Three electrons on a ring with two barriers

Three electrons (ħ = m = 1) move in the continuum on a ring of circumference 10, with −5 ≤ x ≤ 5, in the potential v(x) = 0.5χ[−1.25, −0.75] + 2χ[0.5, 1.5], where χ is 1 on its interval and 0 elsewhere. They have the softened Coulomb repulsion w(r) = 1/√(r² + 0.25) along the chord r = (10/π)|sin(πΔx/10)|. E is the lowest doublet without flux. What does a flux Φ of half a quantum do?

Bounds, including those on w and one-electron levels, are rounded outwards (lower ones down, upper ones up). Gaps come from the printed numbers.

The lowest one-electron levels are:
Φ | orbital | free wavenumber | energy to first order in v | certified at least
0 | 1 | 0 | 0 + 0.225 | 0.058
0 | 2, 3 | ±(1/5)π | 0.197 + 0.225 ± 0.168 | 0.242, 0.456
0 | 4, 5 | ±(2/5)π | 0.790 + 0.225 ± 0.160 | 0.851, 1.130
½ | 1, 2 | ±(1/10)π | 0.049 + 0.225 ± 0.206 | 0.062, 0.222
½ | 3, 4 | ±(3/10)π | 0.444 + 0.225 ± 0.153 | 0.514, 0.741
Dropping w gives E ≥ 2 × 0.058 + 0.242 = 0.358, and w ≥ w(10/π) ≥ 0.310 for each of three pairs raises that to 1.288.

A preliminary trial state gives E ≤ 1.95. Bazley's inequality w ≥ P[P(w + c)⁻¹P]⁻¹P − c holds for any projection P and shift c > 0. If P keeps the orbital products with energy under the cutoff 1.95 + 3c, all others stay at or above 1.95, and a finite matrix gives the bound. Projected singly, the pairs in the orbitals (1,1,2), even or odd under exchange, would trade means for harmonic means:
pair | number | ⟨w⟩ | 1/⟨1/(w + 0.15)⟩ − 0.15
(1,1) even | 1 | 0.796 | 0.602
(1,2) odd | 1.5 | 0.665 − 0.257 ≈ 0.408 | 0.383
(1,2) even | 0.5 | 0.665 + 0.257 ≈ 0.922 | 0.714
First order is about 0.358 + 0.796 + 1.5 × 0.408 + 0.5 × 0.922 ≈ 2.227. The cutoff 2.4 keeps 41 doublets and gives 1.925. The best trial state's main configurations in the first eight orbitals have these uncertified weights.
orbitals | energy | in that matrix's lowest state | in the best trial state
(1,1,2) | 2 × 0.058 + 0.242 = 0.358 | 0.7113 | 0.6849
(1,2,3) | 0.058 + 0.242 + 0.456 = 0.756 | 0.1345 | 0.1378
(2,3,3) | 0.242 + 2 × 0.456 = 1.154 | 0.0435 | 0.0482
(1,1,4) | 2 × 0.058 + 0.851 = 0.967 | 0.0375 | 0.0396
(1,3,4) | 0.058 + 0.456 + 0.851 = 1.365 | 0.0146 | 0.0172
(1,1,3) | 2 × 0.058 + 0.456 = 0.572 | 0.0151 | 0.0165
(1,2,5) | 0.058 + 0.242 + 1.130 = 1.430 | 0.0115 | 0.0134
all others | – | 0.0320 | 0.0424

Rayleigh–Ritz gives upper bounds, and gaps are relative to w's effect, 1.58.
c | cutoff | states | lower | upper | gap | time
0.15 | 2.4 | 41 | 1.925 | 1.949 | 1.5% | 40 ms
0.7 | 4.05 | 102 | 1.9357 | 1.9405 | 0.30% | 50 ms
2 | 7.95 | 315 | 1.93851 | 1.93940 | 0.056% | 0.10 s
5 | 16.95 | 1039 | 1.93905 | 1.93919 | 0.0089% | 0.72 s
At the fixed cutoff 7.95, c = 0.1 gives 1.93706, c = 1 gives 1.93810, c = 2 gives 1.93851 and c = 2.2 gives only the omitted states' 7.95 − 3 × 2.2 = 1.35. Altogether 1.93905 ≤ E ≤ 1.93919.

The same method encloses the other states.
state | bound without w | main orbitals and weight | lower | upper | minus E
lowest quartet at Φ = 0 | 0.756 | (1,2,3), 97% | 2.024367 | 2.024415 | [0.085177, 0.085365]
lowest doublet at Φ = ½ | 0.346 | (1,1,2), 70% | 1.92260 | 1.92273 | [−0.01659, −0.01632]
lowest quartet at Φ = ½ | 0.798 | (1,2,3), 96% | 2.065320 | 2.065360 | [0.126130, 0.126310]
The flux lowers the ground state by between 0.01632 and 0.01659. The ground state is a doublet at both fluxes.

Other repulsions give:
w | ground state at Φ = 0 | at Φ = ½ | shift
0.1/√(r² + 0.25) | doublet [0.54285, 0.54291] | doublet [0.52978, 0.52984] | [−0.01313, −0.01301]
0.25/√(r² + 0.25) | doublet [0.80426, 0.80444] | doublet [0.79043, 0.79062] | [−0.01401, −0.01364]
0.5/√(r² + 0.25) | doublet [1.20981, 1.21019] | doublet [1.19497, 1.19536] | [−0.01522, −0.01445]
1.5/√(r² + 0.25) | doublet [2.60293, 2.60319] | doublet [2.58555, 2.58581] | [−0.01764, −0.01712]